Intermediate Hamiltonians for the Lorentzian-screened Coulomb potential

In the continuum in three dimensions, H = −½∇² + V(r) in atomic units, with V(r) = −1/(r(1 + 0.1r²)). Bound the lowest level E with ℓ = 0, by splitting off a solvable Coulomb Hamiltonian H₀ and projecting the rest on N functions. Errors, in brackets, are relative to the binding energy.

Bounds are rounded outwards (lower ones down, upper ones up), and the Sturmians' κ and Z in the safe direction. Errors come from the printed numbers.

Write H = H₀ + W with W > 0. By Cauchy–Schwarz, W ≥ Σ|i⟩(B⁻¹)ᵢⱼ⟨j| for any N functions, where Bᵢⱼ = ⟨i|1/W|j⟩. Bazley takes H₀'s lowest eigenstates, so the levels are bounded below by those of an N×N matrix, but capped at the first level of H₀ that is left out. Ritz's upper bound uses ⟨i|W|j⟩ in place of B⁻¹. Integrals and eigenvalues are enclosed in interval arithmetic, and errors are measured from the middle of a validated node count's interval. The tables give that matrix's lowest eigenvalue, the cap, and the resulting bounds.

For ℓ = 0, −0.39343144 < E < −0.39343143, and the next level is between −0.006708 and −0.006707. The base potential −1.05/r leaves W = (1.05 − 10/(10 + r²))/r. H₀'s levels begin −0.55125, −441/3200 and −49/800, and its first two reduced radial functions are r e^(−21r/20) and (1 − 21r/40)r e^(−21r/40). In the first, ⟨1/W⟩ ≈ 6.45048, whose inverse 0.155027 replaces ⟨W⟩ ≈ 0.157944. For N = 2, with normalized functions, B ≈ [[6.45048, 0.114645], [0.114645, 7.32788]] and B⁻¹ ≈ [[0.155070, −0.00242608], [−0.00242608, 0.136503]].
N | matrix's lowest | cap | lower | Ritz | lower, next level
1 | −0.39622 | −441/3200 | −0.3963 (0.73%) | −0.39330 (0.033%) | −0.138 (1960%)
2 | −0.39619 | −49/800 | −0.3962 (0.70%) | −0.39331 (0.031%) | −0.0613 (814%)
3 | −0.39618 | −441/12800 | −0.3962 (0.70%) | −0.39332 (0.028%) | −0.0345 (414%)
4 | −0.39618 | −0.02205 | −0.3962 (0.70%) | −0.39332 (0.028%) | −0.0221 (229%)
6 | −0.39617 | −9/800 | −0.3962 (0.70%) | −0.39332 (0.028%) | −0.01125 (68%)

Bound Coulomb states are not complete, but the Sturmians Sₙ, which are r e^(−κr) times Laguerre polynomials orthonormal in the weight 1/r, are. With a base −Z/r, they make H₀ + ½κ² diagonal, with entries κ(n + 1) − Z for n = 0, 1, …. Projecting W on Sₙ/r then proves E ≥ −½κ² if that diagonal plus B⁻¹ is positive, and no omitted entry is negative. Any Z ≥ 1 keeps W positive, and Z is taken about as large as the omitted entries allow. The Ritz column uses its own κ, at which −½κ² is its result. For N = 1, κ = 0.88747 and Z = 1.77 give the entries −0.88253 and 0.00494, and B⁻¹ ≈ 0.8825378 lifts the first to 7.8×10⁻⁶. For N = 2, κ = 0.887118 and Z = 2.6 give the entries −1.712882, −0.825764 and 0.061354. Then B ≈ [[0.58139678, 0.040601566], [0.040601566, 0.52822703]], and the sum [[0.01639610, −0.1329190], [−0.1329190, 1.077578]] has determinant 6.2×10⁻⁷.
N | κ | Z | lower | Sturmian Ritz | time
1 | 0.88747 | 1.77 | −0.39381 (0.096%) | −0.374 (4.9%) | 50 ms
2 | 0.887118 | 2.6 | −0.393490 (0.015%) | −0.39314 (0.074%) | 0.1 s
3 | 0.887069 | 3.5 | −0.393446 (0.0037%) | −0.393370 (0.016%) | 0.3 s
4 | 0.8870553 | 4.4 | −0.3934336 (0.00055%) | −0.393399 (0.0082%) | 0.4 s
From below, one Sturmian beats the best result with six bound states.